The transverse-field Ising model on a 10-site fragment of the simple cubic lattice, at Γ = 0.5

With Pauli matrices on 10 sites, H = C − Γ Σ Xᵢ and C = Σ J ZᵢZⱼ over 14 bonds:
J = 1 on 1–3, 1–6, 2–8, 4–10, 5–8, 7–10
J = −1 on 2–3, 3–4, 3–9, 5–6, 6–7, 6–9, 8–9, 9–10
Bound the lowest energy E₀.

Bounds are rounded outwards (lower ones down, upper ones up), and the values g(b) are rounded down before they are summed. Errors come from the printed bounds.

C is least, −10, in 4 configurations, such as {2…7,9} down, which frustrates 8–9, 9–10. So −10 − 10×0.5 = −15 ≤ E₀ ≤ −10. Give each site half of its bonds' energy, of size at most ½Σ|J|. Xᵢ anticommutes with that, so E₀ ≥ −5×√(0.5² + 1²) − 2×√(0.5² + 1.5²) − 3×√(0.5² + 2²) ≥ −14.938. That ignores frustration. Sharing out only 0.35C, and bounding the rest by C's minimum, E₀ ≥ −0.65×10 − 5×√(0.5² + 0.35²) − 2×√(0.5² + 0.525²) − 3×√(0.5² + 0.7²) ≥ −13.583.

No off-diagonal element is positive, so E₀ ≥ min Hψ/ψ over configurations, for any ψ > 0 (Barta). Take ψ = r^(C/2) with r = 0.574. If flipping site i raises C by 2bᵢ, then Hψ/ψ = Σ g(bᵢ) with g(b) = −b/2 − 0.5×0.574ᵇ, which is at least −2.055 at b = 4, −1.595 at 3, −1.165 at 2, −0.787 at 1, −0.5 at 0, −0.372 at −1, −0.518 at −2, −1.144 at −3, −2.606 at −4. The worst configuration at each value of C:
C | configurations | down spins of the worst | Hψ/ψ
−10 | 4 | {2…7,9} | 2g(4) + 5g(2) + 2g(1) + g(0) ≥ −12.009
−8 | 16 | {1,8} | 2g(4) + 4g(2) + g(1) + 2g(0) + g(−1) ≥ −10.929
−6 | 84 | {1} | 3g(4) + g(2) + 4g(0) + 2g(−1) ≥ −10.074
−4 | 128 | {2…8} | g(3) + 5g(2) + 2g(0) + g(−2) + g(−3) ≥ −10.082
−2 | 168 | {2,3,4,5,7,9} | g(4) + 2g(2) + 2g(1) + 3g(0) + g(−2) + g(−4) ≥ −10.583
0 | 224 | {1,3,8} | g(4) + g(2) + g(1) + 4g(0) + g(−1) + g(−2) + g(−4) ≥ −9.503
2 | 168 | {1,9} | 3g(2) + 4g(0) + 2g(−3) + g(−4) ≥ −10.389
4 | 128 | {1,3,4,6,8} | g(2) + 2g(1) + 2g(0) + 4g(−2) + g(−4) ≥ −8.417
6 | 84 | {2,4,5,7,9} | 2g(1) + 4g(0) + g(−2) + 3g(−4) ≥ −11.91
8 | 16 | {1,3,6,8} | g(1) + 2g(0) + g(−1) + 4g(−2) + 2g(−4) ≥ −9.443
10 | 4 | {1,3,6} | g(0) + 2g(−1) + 5g(−2) + 2g(−4) ≥ −9.046
So Barta's bound is E₀ ≥ −12.009.

The eigenvector certifies −11.07806 ≤ E₀ ≤ −11.07805. It has mean X ≈ 0.34, and weight ≈ 0.83 on the 4 minima of C. Optimized Barta and Rayleigh bounds, with sizes counted after symmetry, and errors from that upper end relative to the 1.07805 that it gains below −10:
  log ψ ∝ C (1 parameter): −12.003 (86%) and −10.671 (38%)
  a weight per bond (5 parameters): −11.592 (48%) and −10.890 (17%)
  + ZᵢZⱼ at distance 2 (13 parameters, 0.1 s): −11.172 (8.7%) and −11.038 (3.7%)
  + all ZᵢZⱼ (17 parameters): −11.139 (5.7%) and −11.055 (2.1%)
  + any function of each bᵢ (22 parameters): −11.105 (2.5%) and −11.062 (1.5%)
Minimizing ⟨H⟩ subject only to ⟨O†O⟩ ≥ 0 needs no enumeration. It gives −11.748 (62%; 56 moments) with O spanned by 1 and single Paulis, −11.419 (32%; 104 moments) with bond ZZ too and −11.0851 (0.65%; 548 moments, 0.3 s) with all bond strings.

The two simple lower bounds at other fields, each retuned, with wC shared out among the sites and the rest bounded by C's minimum:
Γ | w | anticommutation ≥ | r | Barta ≥ | E₀ ≤
0.25 | 0.2 | −11.80 | 0.48 | −10.81 | −10.39
1 | 0.7 | −17.17 | 0.685 | −15.16 | −13.48
3 | 1 | −33.34 | 0.8533 | −32.23 | −31.15
10 | 1 | −101.07 | 0.9515 | −100.70 | −100.34